An off-centre donor in a parabolic wire

The confinement has ω_x = 0.25 and ω_y = 0.25. In effective atomic units and without spin, H = ½p² + 0.03125(x − 3)² + 0.03125y² − 1/r. Enclose E, the lowest level with odd parity under y → −y and odd parity under z → −z, in the 3D continuum.

Bounds, including intermediate ones, are rounded outwards (lower ones down, upper ones up). Gaps and percentages come from the printed numbers.

Expanded, H = H₀ − 1/r with H₀ = ½p² + 0.03125ρ² − 0.1875x + 9/32, where ρ² = x² + y². Its normal modes have Ω = 0.25 along x; Ω = 0.25 along y, with one quantum of 0.25 for the odd parity, and motion along z is free. So its spectrum in the sector starts at E₀ = 0.5.

Dropping the harmonic terms leaves the Coulomb level n = 3, so E ≥ −1/18. Giving 0.205p² to the attraction puts its level n = 3 at −(1/18)/0.41. Then H₀ − 0.205p² starts at 0.5·√0.59 ≥ 0.3840. Together, E ≥ 0.2484. From above, the trial function r² e^(−λr) with nℓ, abs(m) = 3d, 1 has ⟨H⟩ = 0.5λ² − (1/3)λ + 9/32 + 0.25/λ², and λ = 0.94 gives E ≤ 0.6927.

To prove E ≥ ε, show that H − ε has no negative eigenvalue. For a share t of the kinetic energy, write H − ε = [t(p² + λ²)/2 − 1/r] + W. The bracket is diagonal in the Sturmians, which are Coulomb functions with the common exponent λ and ⟨1/r⟩ = 1. Its entries are tλn − 1, with n = radial nodes + ℓ + 1, so only the first few are negative. If W ≥ 0, then W ≥ WP(PWP)⁻¹PW for any projector P (Aronszajn), and with P on a few Sturmians that leaves a finite matrix. For one function φ, with w = ⟨s, Wφ⟩ on each Sturmian s, the determinant changes sign, so that one negative eigenvalue is lifted, if ⟨φ, Wφ⟩ + Σw²/(tλn − 1) < 0. Sturmians left out of a table have w = 0.

Take t = 0.25, λ = 1.1 and ε = 0.281. Then H₀ − 0.125p² starts at 0.5·√0.75 ≥ 0.43301. That is at least ε + tλ²/2 = 0.43225, so W ≥ 0. For the single Sturmian φ with nℓ, abs(m) = 3d, 1,
  Wφ = [2.475/r − 0.60475 + 0.03125ρ² − 0.1875x]φ.
The table has each operator's element between s and φ at λ = 1. By scaling, w is their sum with the weights −0.60475/1.1 ≈ −0.549773, 0.03125/1.1³ ≈ 0.0234786 and −0.1875/1.1² ≈ −0.154959, plus 2.475 for s = φ.
s (nℓ, abs(m)) | overlap | ρ² | x | w | tλn − 1 | w²/(tλn − 1)
3d, 1 | 3 | 24 | 0 | 1.389 | −0.175 | −11.02
4d, 1 | −√6/2 | −12√6 | 0 | −0.01680 | 0.1 | 0.0028
4f, 2 | 0 | 0 | −2√6 | 0.7591 | 0.1 | 5.762
5d, 1 | 0 | 24√21/7 | 0 | 0.3689 | 0.375 | 0.3629
5f, 2 | 0 | 0 | √3 | −0.2684 | 0.375 | 0.1921
5g, 1 | 0 | −30√14/7 | 0 | −0.3765 | 0.375 | 0.3780
6d, 1 | 0 | −6√14/7 | 0 | −0.07530 | 0.65 | 0.0087
6g, 1 | 0 | 6√35/7 | 0 | 0.1191 | 0.65 | 0.02182
The last column and ⟨φ, Wφ⟩ = 1.389 add up to −2.9 < 0. That lifts the bracket's only negative entry, so E ≥ 0.281.

Now P takes all Sturmians with n ≤ N. The upper bound is Rayleigh–Ritz's in the same shells, with its own λ, and both are checked in interval arithmetic.
N | functions | λ | t | lower | upper | gap/binding | seconds, given λ
3 | 1 | 1.1 | 0.25 | 0.281 | 0.70 | 3.1 | 0.02
4 | 3 | 1 | 0.25 | 0.307 | 0.51 | 1.5 | 0.02
5 | 7 | 1 | 0.23 | 0.323 | 0.441 | 0.88 | 0.02
7 | 22 | 1.2 | 0.157 | 0.345 | 0.388 | 0.32 | 0.03
9 | 50 | 1.2 | 0.146 | 0.356 | 0.3730 | 0.13 | 0.04
12 | 125 | 1.2 | 0.14 | 0.3628 | 0.3677 | 0.037 | 0.09
16 | 308 | 1.5 | 0.097 | 0.36578 | 0.36636 | 0.0043 | 0.5
19 | 525 | 1.5 | 0.096 | 0.36609 | 0.36623 | 0.0010 | 1
The binding energy obeys 0.13377 ≤ E₀ − E ≤ 0.13391, and relative gaps use its lower end. The earlier lower bounds fall short of the best upper one by 315% (free atom), 88% (shared kinetic energy) and 64% (one-function projection).

Keeping only the lowest angular momenta, at N = 16 and the same λ, with t searched afresh:
max ℓ | its weight in ψ at N = 19 (uncertified) | lower | upper
2 | 0.3613 | 0.26 | 0.67
3 | 0.2939 | 0.303 | 0.49
4 | 0.1555 | 0.325 | 0.426
5 | 0.0962 | 0.337 | 0.398
6 | 0.0438 | 0.347 | 0.384

The best Ritz function's moments (uncertified), with the first trial's in brackets, are ⟨1/r⟩ ≈ 0.186 (0.313), ⟨x²⟩ ≈ 9.35 (2.26), ⟨y²⟩ ≈ 5.70 (6.79), ⟨z²⟩ ≈ 24.7 (6.79) and ⟨x⟩ ≈ 2.71 (0).

Other levels, bounded the same way:
sector | level | lower | upper | level − E ≥ | ≤
even in y, even in z | 1 | −0.21475 | −0.21473 | −0.58098 | −0.58082
even in y, odd in z | 1 | 0.09453 | 0.09463 | −0.27170 | −0.27146
odd in y, even in z | 1 | 0.25393 | 0.25395 | −0.11230 | −0.11214

Varying a factor on the confining frequencies:
factor | E₀ | binding at least | at most
0.3 | 0.15 | 0.11136 | 0.11137
0.7 | 0.35 | 0.12835 | 0.12845
1 | 0.5 | 0.13377 | 0.13391
1.4 | 0.7 | 0.1371 | 0.1399